Which operators carry a lower bound: one C–C π bond and one C–H σ bond of 1,4-pentadiene with its C4–C5 bond stretched to 2.90 Å

1,4-pentadiene (C₅H₈, SMILES C=CCC=C, with its heavy atoms numbered from the left), with its C4–C5 bond stretched from 1.32 to 2.90 Å. Bond lengths in Å: C5–H13 1.08. We keep 4 electrons in 4 localized RHF/6-31G* orbitals, and freeze the other 34. Filled in the mean field: 1 = σ(C5–H13), 2 = π(C4–C5). Empty: 3 = π*(C4–C5), 4 = σ*(C5–H13).

Let a_p and b_p remove an up and a down electron from orbital p, and E_pq = a_p†a_q + b_p†b_q. Then H = Σ h_pq E_pq + ½ Σ (pq|rs) (E_pq E_rs − δ_qr E_ps) is defined by these rounded integrals, with h_pq = h_qp and (pq|rs) = (qp|rs) = (rs|pq). Any others are set to zero. That can drop small repulsion integrals, apart from their mean field, which we add to h. With that and the rounding, this H is only a model of the active space. Energies are in millihartree.
h11 = −2025, h22 = −1141, h33 = −1149, h44 = −1077, h12 = −1, h14 = −110, h23 = 287, h34 = −2
(11|11) = 704, (11|22) = 307, (11|33) = 331, (11|44) = 641, (22|22) = 341, (22|33) = 363, (22|44) = 295, (33|33) = 395, (33|44) = 318, (44|44) = 641
(12|12) = 22, (13|13) = 26, (14|14) = 150, (23|23) = 182, (24|24) = 11, (34|34) = 15
(11|14) = 20, (11|23) = −158, (22|14) = 52, (22|23) = 6, (33|14) = 65, (33|23) = 5, (44|14) = −15, (44|23) = −148
(12|13) = −24, (12|24) = 13, (12|34) = −15, (13|24) = −14, (13|34) = 17, (14|23) = −44, (24|34) = −13

E₀ is the lowest energy of this finite-basis H for 4 electrons with total spin 0. ⟨H⟩ is linear in the moments γ_pq = ⟨E_pq⟩ and Γ(pq|rs) = ⟨E_pq E_rs⟩ − δ_qr γ_ps, the spin-free one- and two-electron reduced density matrices (RDMs). As H is real, we can take the state to be real, with γ_pq = γ_qp and Γ(pq|rs) = Γ(rs|pq) = Γ(qp|sr). Minimizing ⟨H⟩ over all values of the moments that meet a chosen set of necessary conditions is a semidefinite program, and gives a lower bound (the variational 2-RDM method, or bootstrap).

Our operators are the excitations E_pq, the triplet excitations M_pq = √6 b_p†a_q, the singlet pairs S_pq = b_q a_p + b_p a_q, the triplet pairs T_pq = √6 a_q a_p, the hole pairs S† and T†, and c_p = √2 a_p and c†. The square roots only clear fractions. Averaging a state over all directions of its spin leaves γ and Γ unchanged, so we always do so, for trial states too. Then γ and Γ determine the averages of our operators' products. Normal ordering gives
⟨E_pq†E_rs⟩ = δ_pr γ_qs + Γ(qp|rs)
⟨M_pq†M_rs⟩ = 3δ_pr γ_qs − Γ(qp|rs) − 2Γ(qs|rp)
⟨S_pq†S_rs⟩ = Γ(pr|qs) + Γ(ps|qr)
For holes, add 2δ_pq w_rs + 2δ_rs w_pq − δ_ps w_rq − δ_rq w_ps to each Γ(pq|rs), where w = δ − γ.

The N-representability conditions that we impose are:
- Sum rules, two for the number of electrons and one for the total spin: R = Σ γ_pp − 4, R_pq = Σ_r Γ(pq|rr) − 3γ_pq and V_pq = Σ_r Γ(pr|rq) are zero.
- Box bounds: 0 ≤ γ_pp ≤ 2, 0 ≤ Γ(pp|qq) ≤ 4, and any other γ is within ±1 and Γ within ±2.
- ⟨A†A⟩ ≥ 0 for each single operator A above.
- The square O†O has ⟨O†O⟩ ≥ 0 for every real combination O of the operators in a chosen basis, so that their moment matrix ⟨A†B⟩ is positive semidefinite. It has a block for each type of operator, and the constant 1 counts as type E. Complete blocks give the P (S, T), Q (S†, T†) and G (E, M) conditions.

This H is small enough to diagonalize, so we do that first. To make a trial state, we take the main kets of the exact lowest state, and optimize and round their amplitudes. This trial state, which we don't normalize, gives an upper bound. In its kets, pq creates the singlet pair a_p†b_q† + a_q†b_p†, and pp creates a_p†b_p†.
ψ = 50|11 22⟩ − 35|11 33⟩ − 4|22 44⟩ + 3|33 44⟩ − |12 34⟩
Its energy is U ≈ −4246.602, and its correlation energy, counted from its first ket, is 144. The orbitals hold 1.99, 1.34, 0.66 and 0.01 electrons. By the gap we mean U minus the lower bound, and by a gain or loss a rise or fall of the lower bound. We also use E₀ to judge our progress and decide when to stop.

We start with all 73 operators in the basis. The bound is then −4249.226, and the gap is 2.624. Adding the T1 and T2 conditions as well, ⟨O†O + OO†⟩ ≥ 0 for every cubic O, would leave 0.728. The question is which of our operators the bound needs, if we let the gap grow to a limit of about 12. Choices are made before rounding, and ties or very near ties are broken arbitrarily. Gains, losses and computed bounds follow from the rounded gaps, so a very small gain or loss shows as zero. Moments, matrix entries, weights and other diagnostics are each rounded from unrounded values, so they can disagree in the last digits, or show as zero when small. Numbers are computed in floating point unless they are called proved. Proved bounds are rounded outwards, and the windows between them come from the printed numbers, as do percentages. By the minimizer we mean the optimal moments, taken near their analytic centre if they aren't unique.

Leaving aside the smallest blocks:
block | operators | gap without it | gap with no other block
E | 17 | 34.6 | 27.36
M | 16 | 4.29 | 51.3
S | 10 | 3.47 | 415
S† | 10 | 4.57 | 410
T | 6 | 2.624 | 3504
T† | 6 | 2.624 | 3504

The dual solution is a certificate: it writes ⟨H⟩ as the bound plus nonnegative terms, such as weighted squares. A term's slack is its value in ψ, so the slacks add up to the gap and show where the bound, or ψ, falls short. In a tight certificate, an operator's square can therefore have a large weight only if the operator nearly annihilates ψ. A certificate's split into squares isn't unique, so squares that we quote in different places can come from different splits.

These are some of the certificate's main squares:
weight | operator | slack
264 | E33 + 0.99 E22 + 0.26 E23 − 2.01 + … | 0.03
209 | E14 − 0.22 E23 − 0.18 E32 + 0.09 E41 + … | 0.37
198 | M14 + 0.12 M11 − 0.09 M41 + 0.06 M44 + … | 0.39
92 | S23† + 0.24 S22† − 0.22 S14† + 0.17 S33† + … | 0.05
59 | S14† + 0.5 S22† + 0.38 S11† + 0.37 S33† + … | 0.13
40 | M44 − 0.6 M23 − 0.5 M11 + 0.46 M33 + … | 0.14
7.1 | S33 + 0.68 S44 + 0.68 S22 + 0.07 S11 + … | 0.02
The sum E22 + E33 counts the electrons in π(C4–C5) and π*(C4–C5) together, and that number fluctuates much less than its parts: its variance is 0 in ψ, against 0.88 for E33 alone.
To see why E14 and E41 go together, note that E14|22 44⟩ = E41|11 22⟩. These kets have amplitudes −4 and 50 in ψ, so they cancel in E14 + 0.08 E41. Its square averages to 0.00056 in ψ, against 0.014 for E14 alone.
Note that M14|22 44⟩ = −M41|11 22⟩. These kets have amplitudes −4 and 50 in ψ, so they cancel in M14 − 0.08 M41. Its square averages to 0.0017 in ψ, against 0.042 for M14 alone.

Losses from leaving out sum rules instead: the R_pp → 0.000; the other R_pq → 0.000; the spin rules → 0.123; all but R → 0.189.

We first remove the whole of blocks T, T†, c and c†, which leaves a gap of 2.665. We then try removing each operator in turn, and drop E13, E31, E42, E44, M12, M13, M21, M22, M24, M31, M34, M42, M43, S24, S12†, S13†, S24† and S34†, which add little. That leaves a gap of 2.704. From here we remove one operator at a time. Removing an operator is like adding an infinite ε to its diagonal entry in the moment matrix. As ε grows, the bound falls at the rate Z, the operator's diagonal entry in the certificate's Gram matrix. But Z shrinks as other operators take over, at first over the range r = −Z/(dZ/dε). So Zr is a rough guide to the loss. It is usually too low, and far too low if the others can't take over fully. One extra solve gives Z and r for every operator, from the interior-point solver's Hessian on the central path at a barrier weight of gap/200. The first time, we try every removal by solving again. After that we try the four with the least Zr, five at random, and those that lost least when last tried. We take the one that loses least, and the tables show it with a random sample of the others that we tried.

Next we remove these, with the gap after each: S14† → 2.716; E24 → 2.741.

With 33 operators left, the gap is 2.741. We try 13 removals, and show 7.
operator | Z | r | Zr | loss
1 | 1032 | 0.0018 | 1.9 | 2.24
E34 | 4.6 | 0.0035 | 0.016 | 1.53
M11 | 20 | 0.0043 | 0.086 | 0.039
S11 | 0.11 | 0.57 | 0.063 | 0.139
S13 | 0.10 | 0.38 | 0.038 | 0.061
S14 | 117 | 0.0016 | 0.19 | 176.3
S34 | 53 | 0.017 | 0.90 | 0.68
We remove M11, which flips the spin in σ(C5–H13). That makes the constant matter more: its loss rises from 2.24 to 13.66.
The new minimizer has this moment matrix. For A = M11 and B = M41,
⟨A†A⟩ = 3γ11 − 3Γ(11|11) = 0
⟨A†B⟩ = −3Γ(11|14) = 0.071, ⟨B†B⟩ = 3γ11 − 2Γ(11|44) − Γ(14|41) = 5.94
So O = A − 0.01B has ⟨O†O⟩ = −0.00083, against 0.0038 in ψ.

With 32 operators left, the gap is 2.780. We try 10 removals, and show 7.
operator | Z | r | Zr | loss
E11 | 1.0 | 0.030 | 0.030 | 13.70
S11 | 0.13 | 0.50 | 0.065 | 0.156
S13 | 0.11 | 0.38 | 0.042 | 0.068
S23 | 14 | 0.0036 | 0.050 | 57.6
S33 | 8.2 | 0.0065 | 0.053 | 69.8
S44 | 14 | 0.0041 | 0.057 | 2.96
S44† | 0.23 | 0.77 | 0.18 | 0.31
We remove S13, which takes a singlet pair from σ(C5–H13) and π*(C4–C5).
The new minimizer has Γ(14|33) = −0.05 (0.00 in ψ; coefficient 130 in ⟨H⟩, counting every term with this moment) and Γ(13|24) = 0.08 (0.03 in ψ; coefficient −28 in ⟨H⟩). For A = S14, B = S34, C = S12 and D = S13,
⟨A†A⟩ = Γ(11|44) + Γ(14|41) = 0.0007
⟨A†B⟩ = Γ(13|44) + Γ(14|43) = −0.0005, ⟨B†B⟩ = Γ(33|44) + Γ(34|43) = 0.0078
⟨A†C⟩ = Γ(11|24) + Γ(12|41) = −0.006, ⟨B†C⟩ = Γ(13|24) + Γ(14|23) = 0.102, ⟨C†C⟩ = Γ(11|22) + Γ(12|21) = 1.32
⟨A†D⟩ = Γ(11|34) + Γ(13|41) = 0.032, ⟨B†D⟩ = Γ(13|34) + Γ(14|33) = −0.026, ⟨C†D⟩ = Γ(11|23) + Γ(12|31) = 0.00, ⟨D†D⟩ = Γ(11|33) + Γ(13|31) = 0.66
So O = A − B + 0.1C − 0.1D has ⟨O†O⟩ = −0.0039, against 0.016 in ψ.

With 31 operators left, the gap is 2.848. We try 11 removals, and show 8.
operator | Z | r | Zr | loss
E11 | 1.0 | 0.030 | 0.030 | 17.99
E21 | 0.30 | 0.31 | 0.093 | 0.17
E34 | 5.0 | 0.0038 | 0.019 | 1.54
E43 | 1.0 | 0.34 | 0.34 | 0.25
M44 | 42 | 0.023 | 1.0 | 44.7
S11 | 0.11 | 0.65 | 0.072 | 0.15
S33 | 7.4 | 0.0069 | 0.051 | 69.8
S11† | 27 | 0.010 | 0.27 | 9.67
We remove S11, which takes a singlet pair from σ(C5–H13).
The new minimizer has Γ(34|34) = −0.0227 (0.000 in ψ; coefficient 15 in ⟨H⟩), Γ(11|11) = 1.98, Γ(12|12) = 0.041, Γ(13|13) = −0.060, Γ(14|14) = −0.178, Γ(22|22) = 1.331, Γ(23|23) = −0.9423, Γ(24|24) = 0.0259, Γ(33|33) = 0.669 and Γ(44|44) = 0.0180. For O = S44 + 0.9 S33 + 0.6 S22 + 0.1 S11,
⟨O†O⟩ = 2Γ(44|44) + 1.62Γ(33|33) + 0.72Γ(22|22) + 0.02Γ(11|11) + 3.6Γ(34|34) + 2.4Γ(24|24) + 0.4Γ(14|14) + 2.16Γ(23|23) + 0.36Γ(13|13) + 0.24Γ(12|12) = 2.118 (diagonal) − 2.138 (cross terms) = −0.020, against 0.0038 in ψ.

With 30 operators left, the gap is 3.00. We try 10 removals, and show 8.
operator | Z | r | Zr | loss
E21 | 0.34 | 0.30 | 0.10 | 0.20
E34 | 6.6 | 0.0045 | 0.030 | 1.59
S12 | 0.40 | 0.73 | 0.29 | 0.66
S34 | 50 | 0.022 | 1.1 | 0.66
S22† | 12 | 0.016 | 0.19 | 3.11
S23† | 27 | 0.0050 | 0.14 | 96.0
S33† | 6.6 | 0.034 | 0.22 | 52.4
S44† | 0.26 | 0.92 | 0.24 | 0.43
We remove E21, which moves an electron from σ(C5–H13) to π(C4–C5).
The new minimizer has Γ(12|12) = 0.05 (0.00 in ψ; coefficient 22 in ⟨H⟩) and Γ(12|34) = 0.08 (0.04 in ψ; coefficient −30 in ⟨H⟩). For A = E12, B = E34, C = E21 and D = E43,
⟨A†A⟩ = γ22 + Γ(12|21) = 0.0110
⟨A†B⟩ = Γ(12|43) = 0.0028, ⟨B†B⟩ = γ44 + Γ(34|43) = 0.011
⟨A†C⟩ = Γ(12|12) = 0.052, ⟨B†C⟩ = Γ(12|34) = 0.084, ⟨C†C⟩ = γ11 + Γ(12|21) = 0.66
⟨A†D⟩ = Γ(12|34) = 0.084, ⟨B†D⟩ = Γ(34|34) = 0.018, ⟨C†D⟩ = Γ(12|43) = 0.00, ⟨D†D⟩ = γ33 + Γ(34|43) = 0.66
So O = A + 0.7B − 0.2C − 0.1D has ⟨O†O⟩ = −0.010, against 0.029 in ψ.

With 29 operators left, the gap is 3.20. We try 14 removals, and show 6.
operator | Z | r | Zr | loss
E23 | 63 | 0.020 | 1.3 | 64.8
E41 | 2.0 | 0.69 | 1.4 | 2.92
S12 | 0.43 | 0.73 | 0.31 | 0.65
S34 | 48 | 0.024 | 1.2 | 0.65
S11† | 45 | 0.025 | 1.1 | 191.4
S22† | 10 | 0.016 | 0.16 | 45.6
We remove S12, which takes a singlet pair from σ(C5–H13) and π(C4–C5).
The new minimizer has Γ(13|24) = 0.10 (0.03 in ψ; coefficient −28 in ⟨H⟩), Γ(33|44) = 0.000 (0.011 in ψ), Γ(14|23) = 0.054 (0.028 in ψ; coefficient −88 in ⟨H⟩), Γ(11|22) = 2.64, Γ(12|21) = −1.32 and Γ(34|43) = 0.000. For O = S34 − 0.1 S12,
⟨O†O⟩ = [Γ(33|44) + Γ(34|43)] + 0.01[Γ(11|22) + Γ(12|21)] − 0.2[Γ(13|24) + Γ(14|23)] = 0.0000 + 0.0132 − 0.0308 = −0.0176, against 0.0090 in ψ.

Next we remove S34, which leaves a gap of 3.85.

With 27 operators left, the gap is 3.85. We try 13 removals, and show 5.
operator | Z | r | Zr | loss
1 | 1067 | 0.0035 | 3.7 | 18.29
E34 | 1.3 | 0.020 | 0.026 | 7.41
E43 | 1.3 | 0.31 | 0.40 | 0.86
M14 | 178 | 0.074 | 13 | 23.89
S22† | 6.5 | 0.011 | 0.072 | 45.5
We remove E43, which moves an electron from π*(C4–C5) to σ*(C5–H13). That makes M23 matter more: its loss rises from 1.92 to 62.7.
The new minimizer has Γ(12|34) = 0.13 (0.04 in ψ; coefficient −30 in ⟨H⟩) and γ12 = 0.14 (0.00 in ψ; coefficient −2 in ⟨H⟩). For A = E12, B = E43 and C = E11,
⟨A†A⟩ = γ22 + Γ(12|21) = 0.020
⟨A†B⟩ = Γ(12|34) = 0.133, ⟨B†B⟩ = γ33 + Γ(34|43) = 0.65
⟨A†C⟩ = γ12 + Γ(11|12) = 0.28, ⟨B†C⟩ = Γ(11|34) = 0.28, ⟨C†C⟩ = γ11 + Γ(11|11) = 3.96
So O = A − 0.2B − 0.06C has ⟨O†O⟩ = −0.020, against 0.035 in ψ.

With 26 operators left, the gap is 4.71. We try 13 removals, and show 8.
operator | Z | r | Zr | loss
E41 | 1.8 | 0.89 | 1.6 | 3.03
M23 | 12 | 0.051 | 0.61 | 62.7
S22 | 4.5 | 0.039 | 0.18 | 54.2
S44 | 6.2 | 0.041 | 0.25 | 10.66
S11† | 37 | 0.036 | 1.3 | 191.1
S22† | 4.9 | 0.011 | 0.054 | 45.8
S23† | 17 | 0.0038 | 0.065 | 96.0
S44† | 0.32 | 1.5 | 0.48 | 0.95
We remove S44†, which puts a singlet pair into σ*(C5–H13).
The new minimizer has Γ(13|13) = −0.17 (0.00 in ψ; coefficient 26 in ⟨H⟩). For A = S11†, B = S33† and C = S44†,
⟨A†A⟩ = 4 − 4γ11 + 2Γ(11|11) = 0.045
⟨A†B⟩ = 2Γ(13|13) = −0.35, ⟨B†B⟩ = 4 − 4γ33 + 2Γ(33|33) = 2.72
⟨A†C⟩ = 2Γ(14|14) = −0.36, ⟨B†C⟩ = 2Γ(34|34) = 0.17, ⟨C†C⟩ = 4 − 4γ44 + 2Γ(44|44) = 3.95
So O = A + 0.1B + 0.1C has ⟨O†O⟩ = −0.027, against 0.028 in ψ.

With 25 operators left, the gap is 5.66. We try 12 removals, and show 6.
operator | Z | r | Zr | loss
E12 | 8.9 | 0.036 | 0.32 | 5.66
E23 | 65 | 0.029 | 1.9 | 112.7
E41 | 2.1 | 0.89 | 1.9 | 3.44
M44 | 30 | 0.031 | 0.93 | 44.0
S11† | 21 | 0.11 | 2.3 | 190.1
S23† | 19 | 0.0056 | 0.11 | 96.0
We remove E41, which moves an electron from σ(C5–H13) to σ*(C5–H13). That makes the constant matter more: its loss rises from 21.68 to 35.6.
The new minimizer has Γ(14|23) = 0.15 (0.03 in ψ; coefficient −88 in ⟨H⟩) and Γ(14|33) = −0.11 (0.00 in ψ; coefficient 130 in ⟨H⟩). For A = E14, B = E32, C = E33 and D = E41,
⟨A†A⟩ = γ44 + Γ(14|41) = 0.027
⟨A†B⟩ = Γ(14|23) = 0.148, ⟨B†B⟩ = γ22 + Γ(23|32) = 1.38
⟨A†C⟩ = Γ(14|33) = −0.106, ⟨B†C⟩ = γ23 + Γ(23|33) = −0.01, ⟨C†C⟩ = γ33 + Γ(33|33) = 1.23
⟨A†D⟩ = Γ(14|14) = −0.211, ⟨B†D⟩ = Γ(14|32) = −0.09, ⟨C†D⟩ = Γ(14|33) = −0.11, ⟨D†D⟩ = γ11 + Γ(14|41) = 1.97
So O = A − 0.1B + 0.1C + 0.1D has ⟨O†O⟩ = −0.020, against 0.023 in ψ.

Every removal that we try now would take the gap past our limit, so we stop. A check of all the removals shows that the cheapest, of E12, would raise it to 14.72. We end with these 24 operators, for which the bound is −4255.70 and the gap is 9.10:
Block E: 1, E11, E12, E14, E22, E23, E32, E33, E34
Block M: M14, M23, M32, M33, M41, M44
Block S: S14, S22, S23, S33, S44
Block S†: S11†, S22†, S23†, S33†

Losses don't add. Two operators that can stand in for each other lose more together than the sum, and two that need each other lose less. We try a random 40 of the 162 pairs that share an orbital or a block. These are the three that lose most relative to the sum, the two that lose least, and three more at random:
A | B | without A | without B | without both
E11 | E33 | 17.93 | 43.2 | 200.6
E12 | E34 | 5.62 | 7.29 | 8.97
E12 | S23 | 5.62 | 108.8 | 169.7
E14 | E23 | 470 | 161.7 | 474
E22 | S22 | 44.0 | 76.6 | 288.9
E22 | S23 | 44.0 | 108.8 | 326
E23 | E34 | 161.7 | 7.29 | 168.9
E33 | S33 | 43.2 | 100.6 | 224.1

For comparison, a greedy search upwards from an empty basis picks these, with the gap after each: M11, M14, M23 and M44 → 1673; M32 → 1340; M41 → 1156; S14, S22 and S33 → 952; S11, S23 and S44 → 490; E14, E23 and E32 → 195.9; M22 → 149.9; E22 → 109.0; E11 → 89.6; E44 → 77.4; the constant → 27.55; E34 → 24.15; E12 → 18.51; E21 → 13.84; E41 → 11.07.

For a proof in whole numbers, we take the conditions that we chose, and leave out operators or split blocks wherever that loses little. We then search for whole numbers near their sum-of-squares certificate for 10⟨H⟩, by lattice reduction and simulated annealing, having found nothing good enough for 2⟨H⟩ or 4⟨H⟩. Each Gram matrix Z below is given by its lower triangle. It is positive semidefinite, since in Gaussian elimination every pivot is positive, and so Σ Z_AB ⟨A†B⟩ ≥ 0.

1: 9850
E33: −5219 2782
E22: −5082 2700 2628
E14: −745 514 404 1324
E23: −2239 1135 1145 −365 760
E32: −1446 721 738 −370 547 404
E34: −20 0 0 0 0 0 137
E12: −10 0 0 0 0 0 −10 67
E11: 194 −110 −105 −46 −29 −16 0 0 9
Pivots: 9850, 17, 2.8, 39, 23, 0.16, 110, 55, 0.005

M14: 2322
M44: −89 378
M33: −24 51 143
M23: 83 −132 −7 50
M41: −250 13 4 −10 27
M32: 80 77 0 −27 −8 22
Pivots: 2322, 375, 136, 1.8, 0.04, 0.14

S14: 2446
S23: −140 291
S33: 85 0 174
S22: 65 −8 120 83
S44: −312 −65 37 27 80
Pivots: 2446, 283, 171, 0.02, 1.3

S11†: 211
S23†: −120 146
S33†: 65 −26 23
S22†: 55 −16 21 20
Pivots: 211, 78, 1.4, 0.13

Single squares, with |O|² = O†O: 491|M11|²
Sum rules: −7848 R + 4501 R11 + 232 R14 − 1221 R22 − 3070 R23 − 971 R33 + 4161 R44 + 61 V11 + 260 V14 + 92 V22 − 480 V23 + 199 V33 + 18 V44
Subtract the averages of all these from 10⟨H⟩. For example, these coefficients of 10⟨H⟩ split as follows:
Γ(12|21): 220 = 67 (E) + 153 (sum rules)
Γ(12|34): −300 = −300 (M)
Γ(13|31): 260 = 260 (sum rules)
Γ(14|14): 1500 = 1500 (M)
Γ(14|23): −880 = −740 (E) − 140 (M)
Γ(14|32): −880 = −730 (E) − 150 (M)
Γ(23|23): 1820 = 1094 (E) + 162 (M) + 480 (S) + 84 (S†)
The remainder is −42550 − 6γ11 + 129Γ(22|33) + 10Γ(22|44) + 2Γ(24|24) + 92Γ(33|44) + 2Γ(34|34), which by the box bounds is at least −42570.
So E₀ ≥ −42570/10. The computed bound was −4255.70, so this shorter proof gives up 1.30.

With the trial state, we have proved −4257.00 ≤ E₀ ≤ −4246.60, a window of 10.40, or 7.2% of ψ's correlation energy. Our earlier diagonalization gave E₀ ≈ −4247.33, so the lower bound is off by 9.67 and the upper by 0.73.